Band bottom of a base-centred orthorhombic array of quantum dots with space group Cmcm

A particle in the infinite continuum has H = −∇²/(4π²) + V. The cell is spanned by perpendicular vectors of lengths 1, 0.8 and 1.25, with the extra translation (1/2, 1/2, 0). With centres in fractional coordinates, V = −1.5 in balls of radius 0.28 centred at (0, 0.35, 1/4) and (0, 0.65, 3/4); and V = 0 elsewhere. Bound its least energy E₀.

Bounds are rounded outwards (lower ones down, upper ones up), and each term in a sum's upper bound is rounded up. Percentage widths come from the printed numbers.

The balls fill f = 4×(4π/3)×0.28³ ≈ 0.367809 of the cell. So ⟨V⟩ ≈ −0.55171, its variance is σ² ≈ 0.5232, and −1.5 ≤ E₀ ≤ −0.551. Wave vectors are listed in the reciprocal basis, so exp(2πi G·r) is periodic for integers G = (h, j, l) with h + j even, and |G|² = h² + 1.5625j² + 0.64l². The ground state is periodic, and every wave but the constant has kinetic energy t = |G|² ≥ 0.64. Temple's bound fails, since 0.64 − 1.5 doesn't exceed ⟨V⟩. Capping all those t at 0.64 lowers H to 0.64 + V minus 0.64 times the projector on the constant. So E is a lower bound if 0.64 + V − E is positive, with harmonic mean at least 0.64. At E = −1.164 that mean is 1/(0.367809/0.304 + 0.632191/1.804) ≈ 0.6409.

The Fourier coefficients are V(G) = V f F S, where F = 3(sin x − x cos x)/x³ at x = 2π|G| × radius, and S is the mean of exp(−2πi G·r) over the centres. Let w sum |V(G)|² over a set of equivalent G, so that by Parseval the w total σ². Among the first shells, it vanishes for (0, 0, 1), (2, 0, 1) and (0, 0, 3). Off the constant, H ≥ t − 1.5, so by the Schur complement any E below −0.86 with Σ w/(t − 1.5 − E) ≤ ⟨V⟩ − E is a lower bound. Try E = −0.861, with F and w calculated from unrounded values:

G | count | t | x | F | S | w | w/(t − 0.639) ≤
(0, 0, 2) | 2 | 2.56 | 2.81 | 0.402 | −1 | 0.09826 | 0.0512
(1, 1, 0) | 4 | 2.5625 | 2.82 | 0.401 | −0.588 | 0.06776 | 0.0353
(1, 1, 1) | 8 | 3.2025 | 3.15 | 0.302 | −0.809 | 0.1454 | 0.0568
(2, 0, 0) | 2 | 4 | 3.52 | 0.200 | 1 | 0.0243 | 0.0073
(1, 1, 2) | 8 | 5.1225 | 3.98 | 0.091 | 0.588 | 0.00695 | 0.0016

The remaining 0.1805, or 34% of σ², has t ≥ 6.25 and adds at most 0.0322. The total, 0.1844, is under ⟨V⟩ − E ≥ 0.3092, so E₀ ≥ −0.861, which beats −1.164.

In real space, cut out a ball of radius 0.32 around each dot, with a free (Neumann) wall, which can only lower the energy. These don't overlap, and H ≥ 0 between them. At E = −1.047 the radial solution sin(qr)/r has q ≈ 4.229, no node, and u′/u ≈ −1.849 at r = 0.28. The outer solution, with decay rate 6.429 and no slope at the wall, has the lower value −1.854 there. Joined, they make a positive u with Hu ≥ Eu, so E₀ ≥ −1.047, which is no better than −0.861.

Now keep all waves below t = Λ, and write [g] for a function's matrix in them. Schur's bound subtracts ([V²] − [V]²)/(Λ − 1.5 − E) from [V]. Capping the kinetic energy at Λ replaces [V] by [1/(Λ + V − E)]⁻¹ − Λ + E, since a positive g is at least [1/g]⁻¹. Either way, E is a lower bound if t plus that matrix has no eigenvalue below E.

waves | Λ | Ritz (upper) | Schur | capped | width/(⟨V⟩ − E₀) | time
1 | 0.640 | −0.55 | −1.45 | −1.17 | 453% | 4 ms
17 | 4 | −0.669 | −0.742 | −0.727 | 42% | 5 ms
43 | 8.32 | −0.681 | −0.704 | −0.703 | 16% | 8 ms
157 | 17.6 | −0.6870 | −0.6933 | −0.6930 | 4.4% | 45 ms
399 | 33.3 | −0.6882 | −0.6905 | −0.6905 | 1.7% | 0.3 s
979 | 61.6 | −0.68862 | −0.68954 | −0.68953 | 0.66% | 2.4 s

So −0.68953 ≤ E₀ ≤ −0.68862. The table's percentages take ⟨V⟩ − E₀ as 0.13691. From 157 waves on, the width falls about as Λ^−1.5. The Ritz state has kinetic energy 0.14, and 55% of its weight in the balls, which fill 37%.

Second-order perturbation theory has Σw/t ≈ 0.0384 + 0.0264 + 0.0454 + 0.0061 + 0.0014, plus at most 0.0289. Its energy, in [−0.699, −0.669], isn't placed on either side of E₀ by these bounds.

At other strengths:

V scaled by | ⟨V⟩ | capped, one wave | E₀ from 399 waves
−1 | 0.552 | 0.180 | [0.4405, 0.4426]
0.25 | −0.138 | −0.193 | [−0.1462, −0.1459]
1 | −0.552 | −1.164 | [−0.6905, −0.6882]
4 | −2.207 | −5.612 | [−4.128, −4.106]